The Neumann gap of a polyomino of 16 squares

· A · · ·
B C D E ·
F G H I J
K L M N O
· P · · ·

With ∂ψ/∂n = 0 on the boundary of these 16 unit squares, the continuum −∇² has λ₁ = 0. Bound λ₂. How good are the upper bounds from its area and moments?

Bounds are rounded outwards (lower ones down, upper ones up). Widths and ratios come from the printed bounds.

Let m be the mean of ψ on a square. Over adjacent pairs, Σ(m − m′)² ≤ ∫|∇ψ|², and the variance within the squares is at most ∫|∇ψ|²/π². Adding the variances between and within them gives 1/λ₂ ≤ 1/a + 1/π², where a is the gap of the squares' graph Laplacian.

Dropping BF, CG, EI, KL, LM, MN and NO leaves a tree. Join every pair of squares by its path. By Cauchy–Schwarz, 16/a is at most the largest total length of the paths through one link.

link | smaller side | sizes | each side's summed distances to it | total length
DH | ABCDE | 5, 11 | 6, 20 | 5×11 + 11×6 + 5×20 = 221
GH | FGKLP | 5, 11 | 6, 20 | 5×11 + 11×6 + 5×20 = 221
HI | IJNO | 4, 12 | 4, 23 | 4×12 + 12×4 + 4×23 = 188
CD | ABC | 3, 13 | 2, 32 | 3×13 + 13×2 + 3×32 = 161
IJ | JO | 2, 14 | 1, 36 | 2×14 + 14×1 + 2×36 = 114
FG | FK | 2, 14 | 1, 34 | 2×14 + 14×1 + 2×34 = 110
GL | LP | 2, 14 | 1, 34 | 2×14 + 14×1 + 2×34 = 110
JO | O | 1, 15 | 0, 50 | 15 + 50 = 65
FK | K | 1, 15 | 0, 48 | 15 + 48 = 63
LP | P | 1, 15 | 0, 48 | 15 + 48 = 63
AC | A | 1, 15 | 0, 46 | 15 + 46 = 61
BC | B | 1, 15 | 0, 46 | 15 + 46 = 61
IN | N | 1, 15 | 0, 38 | 15 + 38 = 53
DE | E | 1, 15 | 0, 36 | 15 + 36 = 51
HM | M | 1, 15 | 0, 30 | 15 + 30 = 45

So a ≥ 16/221 and λ₂ ≥ 0.0718. The full Laplacian has the diagonal (1, 2, 4, 3, 2, 3, 4, 4, 4, 2, 2, 4, 3, 3, 2, 1). With 0.359 taken off it, the pivots are 0.641, 1.64, 1.47, 1.96, 1.13, 1.65, 1.03, −0.321, 19.6, 1.59, 2.06, 4.24, 2.62, 1.95, 0.107, 0.015. Only H's is negative, so a > 0.359 and λ₂ ≥ 0.346. From above, try a bilinear ψ with these corner values:

  · −12 −13   ·   ·   ·
−15 −13  −7   6  11   ·
−15 −12  −4   7  16  23
−15 −12  −3   9  19  23
−14 −11  −5  10  20  24
  · −10 −11   ·   ·   ·

Summed from A to P, ∫|∇ψ|² = (124 + 40 + 322 + 892 + 364 + 54 + 436 + 808 + 580 + 204 + 60 + 348 + 1104 + 606 + 102 + 124)/6 = 1028, ∫ψ² = (4606 + 6826 + 3076 + 454 + 3778 + 6588 + 2380 + 586 + 6142 + 14862 + 6114 + 2334 + 822 + 7872 + 16692 + 3130)/36 = 14377/6 and ∫ψ = −3/4. Without its mean, ψ gives λ₂ ≤ 0.430. On triangles of diameter h, Crouzeix–Raviart elements with Liu's correction, and conforming linear ones, give these lower and upper bounds:

h | edges | lower | upper | width/upper | time
1 | 106 | 0.375 | 0.428 | 12% | 10 ms
1/2 | 404 | 0.390 | 0.410 | 4.9% | 30 ms
1/4 | 1576 | 0.3957 | 0.4028 | 1.8% | 50 ms
1/8 | 6224 | 0.3978 | 0.4005 | 0.67% | 0.4 s (also bounding λ₃ to λ₆)

From the picture's lower left corner, the centroid is (9/4, 39/16), the variances of x and y are 85/48 and 877/768, and their covariance is −9/64. So 4x − y, less its mean, gives λ₂ ≤ 0.556, which is 1.4 times the table's 0.4005. The disc of equal area (Szegő–Weinberger) gives 1.8412²π/16 ≤ 0.666, or 1.7 times.